Weighted clusters for the mixed-spin (1/2, 3/2) Heisenberg model on the triangular kagome lattice, J = (0.3, 1)

Spins 1/2 (A sites) and 3/2 (B sites) sit on the infinite triangular kagome lattice (a kagome lattice with a small triangle set into each triangle). Its 2D cell has nine sites (A1 to A3, B1 to B6), and B5(0,−1) is B5 shifted by (0,−1) cells. Each cell's 18 bonds form two symmetry classes:
class 1, J₁ = 0.3: A1–B1, A1–B3, A1–B5(0,−1), A1–B6(0,−1), A2–B1, A2–B2, A2–B4, A2–B5, A3–B2, A3–B3, A3–B4(−1,0), A3–B6(−1,0) (making a connected net)
class 2, J₂ = 1: B1–B2, B1–B3, B2–B3, B4–B5, B4–B6, B5–B6 (making triangles)
H = Σ J Sᵢ·Sⱼ counts each bond once, with ħ = 1. Bound the ground-state energy per site, e.

Bounds are rounded outwards (lower ones down, upper ones up), and a tiny safety margin can shift even round values. Unless stated otherwise, gaps and percentages come from the printed numbers.

Let c₁, c₂ be the means of ⟨S·S⟩ over each class. Then e = 0.4 c₁ + (2/3)c₂. Adding angular momenta shows 4c₁ ≥ −7/2 on a four-arm star (A1, B1, B3, B5(0,−1), B6(0,−1)) and 3c₂ ≥ −21/4 on a triangle (B1, B2, B3). Multiplying by 0.1 and 2/9 and summing gives e ≥ −1.5167.

Any state bounds e from above. These repeat a unit along the given cell vectors, perhaps with commuting or disjoint gates on top, so that interval arithmetic can evaluate them on the infinite lattice.
optimized unit | repeated by | e ≤
nine unentangled spins | (1,0) (0,1) | −0.9 + 10⁻⁶
nine spins with 18 commuting gates exp(−iθSᶻSᶻ), one a bond, in local axes | (1,0) (0,1) | −1.1484
one 10-site and one 8-site cluster | (1,0) (1,−2) | −1.2960
one 10-site, one 9-site and one 8-site cluster joined by one 3-site and five 2-site gates | (1,0) (1,−3) | −1.2968

For Anderson's cluster bound, spread one cell's total couplings, 3.6 for c₁ and 6 for c₂, over the matching terms in a cluster, to make an operator W. Averaged over its symmetry copies, ⟨W⟩ = 9e in the ground state, so e ≥ λ/9 for its lowest eigenvalue λ. The weights can be tuned, and other terms added with weights that cancel over equivalent places, since neither changes that average. These are six of 44 clusters tried with tuned weights, each the best trade-off of bound and simplicity in its size range, except VI, picked as a weaker contrast:
I, B1 with two of its four neighbours and one further site: B1, B2, B3, A3
II, a class-2 triangle with its three neighbours: B1, B2, B3, A1, A2, A3
III, B1 with two of its four neighbours and three further sites: B1, B2, B3, A3, B4(−1,0), B6(−1,0)
IV, B1 with its four neighbours and three further sites: B1, B2, B3, A3, A1, A2, B4(−1,0), B6(−1,0)
V, B1 with its four neighbours and four further sites: B1, B2, B3, A3, B4(−1,0), B6(−1,0), B5(−1,0), A1, A2
VI, A1 with its four neighbours and four further sites: A1, B1, B3, B5(0,−1), B6(0,−1), A2, A3, A2(0,−1), A3(1,−1)

The table has certified lower bounds on e, with the number of free weights in brackets. The gap is from a row's best bound to the best trial state's energy, relative to that energy's magnitude, 1.2968.
cluster | sites | bonds by class | equal weights | tuned weights | added pair terms | added four-site terms | gap | seconds
I | 4 | 2+3 | −1.4667 | −1.3681 (1) | −1.3553 (2) | none free | 4.5% | <0.1
II | 6 | 6+3 | −1.3553 | none free | none free | none free | 4.5% | <0.1
III | 6 | 4+4 | −1.6501 | −1.3439 (3) | −1.3411 (5) | −1.3400 (8) | 3.3% | 0.3
IV | 8 | 8+4 | −1.6415 | −1.3337 (5) | −1.3296 (9) | −1.3271 (27) | 2.3% | 1
V | 9 | 8+6 | −1.3562 | −1.3288 (6) | −1.3237 (14) | not run | 2.1% | 13
VI | 9 | 8+2 | −2.5606 | −2.5001 (1) | −2.5001 (2) | −2.5001 (3) | 93% | 0.5
On V, tuned weights close 46% of the gap from −1.3562 and added pair terms 8.6%. The 8 sites of IV beat the 9 of VI by 1.173.

Number the sites of IV from 1 to 8. Each row's terms share its weight evenly.
for | terms | equal weight | mean in a ground state of that W | tuned weight
c₁ | 1–5, 1–6 | 0.9 | −0.520 | 0.29
c₁ | 2–4, 3–4 | 0.9 | −0.520 | 1.8
c₁ | 2–6, 3–5 | 0.9 | −0.520 | 0.57
c₁ | 4–7, 4–8 | 0.9 | 0.000 | 0.94
c₂ | 1–2, 1–3 | 3 | −1.721 | 3.74
c₂ | 2–3 | 1.5 | −1.721 | 2.17
c₂ | 7–8 | 1.5 | −3.750 | 0.09
Equal weights let c₂ be −3.750 on 7–8 but −1.721 on the equivalent 2–3. Tuning gives these two terms the weights 0.090 and 2.2, and both means become −1.734 in a mixture of the tuned W's lowest states. For total Sᶻ = 0, 1, 2, 3, 4, W's lowest levels are −12.0092, −12.0092, −12.0092, −11.9497, −11.5485, and no other sector goes below the least of them. With these rounded weights, interval Cholesky factorization proves W ≥ −12.0093, so e ≥ −1.3344. The table's −1.3337 comes from a separate certificate, with the weights tuned to seven decimals.

That optimum still tells apart operators that the lattice makes equivalent. Added terms equalize the sets (a) and (b) in turn, each the best of up to four tried, using two of the four further free weights.
set | added terms | mean just before its turn | weight
(a) | S·S on 4–5, 4–6 | −0.129 | 0.45
(a) | S·S on 5–6 | −0.247 | −0.45
(b) | S·S on 1–4 | 0.626 | 0.61
(b) | S·S on 2–5, 3–6 | 0.600 | −0.61
The seven earlier weights are now −0.15, 2.45, 0.35, 0.95, 3.71, 2.19, 0.1. With this rounding, W ≥ −11.9698, so e ≥ −1.3300, a gain of 0.0044. With unrounded weights, the two steps bring 74% and 26% of the gain. The table's −1.3296 comes from a separate certificate, with all nine free weights tuned to seven decimals.

The best lower bound is the table's entry for V with added pair terms, whose certificate isn't printed. So −1.3237 ≤ e ≤ −1.2968, which is 0.3968 to 0.4237 below the unentangled state's −0.9. Diagonalizing 9 sites with periods (1,0) (0,1) gives an uncertified −1.3115.
uncertified mean | optimum of cluster V | best trial state | difference × coefficient in e
c₁ | −0.4229 | −0.3463 | 0.0306
c₂ | −1.7317 | −1.7374 | −0.0038
The last column adds up to 0.0268, which differs from cluster V's gap of 0.0269 owing to rounding.

Retuning cluster IV, without added terms, at other values of J₁ gives these bounds, beside its uncertified means:
J₁ | e ≥ | c₁ | c₂
−0.3 | −1.2852 | 0.32 | −1.73
−0.1 | −1.2025 | 0.29 | −1.75
0.1 | −1.2196 | −0.41 | −1.75
0.5 | −1.4548 | −0.46 | −1.72
0.7 | −1.5798 | −0.47 | −1.71
1.1 | −1.8368 | −0.49 | −1.68
Used as a trial state at another J₁, the original ground state has energy e + ((4/3)c₁)(J₁ − 0.3), which can't be below that row's bound. Since e ≤ −1.2968, J₁ = 1.1 gives c₁ ≥ (−1.8368 + 1.2968)/(16/15) ≥ −0.507 and J₁ = 0.1 gives c₁ ≤ (−1.2196 + 1.2968)/(−4/15) ≤ −0.289.